The vertical singlet–triplet gap of H₂NB, by partitioning

H₂NB is planar (yz), with N–B in that order along the twofold axis z. It has N–H = 1.02 Å, N–B = 1.38 Å and ∠HNB = 123°. Ĥ is the Coulomb Hamiltonian of 8 electrons (6 more are frozen) in 9 orbitals: 4a₁² 1b₂² 1b₁² 5a₁² of Hartree–Fock (RHF) in cc-pVDZ, and the 5 virtual combinations closest to the STO-3G space. Its rounded integrals define a finite-basis problem, not the continuum one. Energies are in mEh, with totals counted from E(RHF) = −80.249 Eh. The Fock levels are 4a₁ −715 (60% on N), 1b₂ −698 (58% on N), 1b₁ −466 (85% on N), 5a₁ −332 (94% on B), 2b₂ 212 (91% on B), 2b₁ 283 (85% on B), 6a₁ 510 (55% on H), 3b₂ 636 (52% on H) and 7a₁ 815 (60% on B). Percentages are uncertified weights of orbitals on sets of like atoms and, below, of vectors in excitations i → a of the RHF determinant (only the largest are listed). The active orbitals are then relaxed to minimize the mean energy of the two states below (CASSCF), and keep their names.

Bound G = E(triplet) − E(singlet) between the lowest states of each spin in these orbitals (labels in C₂v), from growing sets of perturbatively selected configurations. Bounds are rounded outwards. Widths are taken from the printed bounds; other table entries, intermediate steps and diagnostics use unrounded values.

As an exception, the bounds on G come from the printed bounds on the two energies. The Ritz bound U is rounded up.

Each set starts from the heaviest configuration in its spin's lowest state, as found by an untimed diagonalization. The kept configurations give a Ritz bound U, with residual r. Replacing Ĥ's block among the others by anything smaller gives a lower bound, as a small Schur complement. Two choices are a flat floor q, and a scaled diagonal U + κ(D − U), with D each configuration's mean energy. The best q and κ are found from that whole block, and proved by Cholesky factorizations. For small r, the scaled bound is usually about U − e₂/κ, where e₂ = Σr²/(D − U) is the second-order correction.

The singlet (1408 ¹A₁ states) starts from RHF's occupations. Its largest second-order terms are 18.5 (4a₁ 1b₁ → 2b₁ 7a₁), 17.3 (1b₂ 1b₁ → 2b₁ 3b₂) and 14.7 (1b₁² → 2b₁²). With a residual norm of 439.82 and q = 233, the flat bound is 118.59 − √(114.41² + 439.82²) ≈ −335.9.
kept | ms | U | ‖r‖ | q | flat bound | e₂ | κ | scaled bound | state that limits κ
1 | 1400 | 4.2 | 440 | 233 | −335.9 | 121 | 0.47 | −191.7 | 77% 5a₁² → 2b₂²
7 | 1300 | −46.1 | 311 | 461 | −199.0 | 49.7 | 0.57 | −128.8 | 30% 5a₁ → 6a₁
26 | 1300 | −79.3 | 179 | 470 | −148.1 | 14.1 | 0.60 | −104.4 | 42% 5a₁ → 6a₁
95 | 1300 | −91.1 | 84.3 | 720 | −101.5 | 2.36 | 0.68 | −94.9 | 65% 1b₁² → 2b₂²
258 | 1600 | −92.79 | 44.8 | 771 | −95.41 | 0.597 | 0.68 | −93.72 | 66% 1b₁² → 2b₂²
638 | 2700 | −93.341 | 14.4 | 1351 | −93.498 | 0.0519 | 0.79 | −93.411 | 37% 1b₁² 5a₁ → 2b₂ 6a₁ 3b₂
With 258 kept, the scaled bound is 0.33 under the uncertified −93.393, and the flat one 2.0.

The triplet (1912 ³B₂ states) starts from 5a₁ → 2b₂. Its largest second-order terms are 19.2 (4a₁ 1b₁ 5a₁ → 2b₂ 2b₁ 7a₁), 18.1 (1b₂ 1b₁ 5a₁ → 2b₂ 2b₁ 3b₂) and 15.0 (1b₁² 5a₁ → 2b₂ 2b₁²). With a residual norm of 441.71 and q = 395, the flat bound is 228.25 − √(166.75² + 441.71²) ≈ −243.9.
kept | ms | U | ‖r‖ | q | flat bound | e₂ | κ | scaled bound | state that limits κ
1 | 5000 | 61.6 | 442 | 395 | −243.9 | 122 | 0.55 | −119.1 | 30% 5a₁ → 3b₂
12 | 3800 | 24.2 | 343 | 395 | −188.3 | 62.5 | 0.58 | −76.5 | 48% 4a₁ → 2b₂
31 | 3500 | −0.8 | 246 | 398 | −121.0 | 32.8 | 0.60 | −52.8 | 31% 4a₁ → 2b₂
113 | 3500 | −26.5 | 120 | 733 | −48.9 | 5.29 | 0.66 | −35.0 | 18% 1b₂ 5a₁² → 2b₂ 6a₁ 3b₂
338 | 4100 | −30.4 | 61.8 | 779 | −35.9 | 1.20 | 0.70 | −32.3 | 24% 5a₁² → 6a₁ 3b₂
862 | 6000 | −31.50 | 17.7 | 1333 | −31.76 | 0.0838 | 0.77 | −31.62 | 41% 1b₂ 1b₁² → 2b₂² 6a₁
With 338 kept, the scaled bound is 0.71 under the uncertified −31.589, and the flat one 4.3. Ignoring the signs outside the kept 338, as Gershgorin's discs do, would cut κ from 0.70 to 0.09.

Factorizations show that no other symmetry of either spin in this space falls below its bound. Row by row, with the better lower bound, G lies in [−123.3, 253.3], [−30.4, 153.0], [26.5, 103.6], [56.1, 68.4], [60.49, 63.32] and [61.721, 61.911]. The last is [1.6795, 1.6847] eV, with a width of 0.31% of the uncertified |G| = 61.80 mEh. In this space the singlet is lower, as row 3 is the first to show.

Varying N–B, with new orbitals and about 45% kept:
N–B | singlet | energy | triplet | energy | G
1.38 Å | ¹A₁, 92% RHF's occupations | [−93.411, −93.341] | ³B₂, 95% 5a₁ → 2b₂ | [−31.62, −31.50] | [61.721, 61.911]
1.60 Å | ¹A₁, 91% RHF's occupations | [−72.216, −72.116] | ³B₂, 94% 5a₁ → 2b₂ | [−6.09, −5.96] | [66.026, 66.256]
1.90 Å | ¹A₁, 90% RHF's occupations | [−14.23, −14.10] | ³B₂, 88% 5a₁ → 2b₂ | [61.76, 61.92] | [75.86, 76.15]
2.20 Å | ¹A₁, 69% RHF's occupations | [43.61, 43.73] | ³A₁, 79% 1b₁ → 2b₁ | [97.752, 97.768] | [54.022, 54.158]

So G is higher at 1.90 Å than at any other value shown.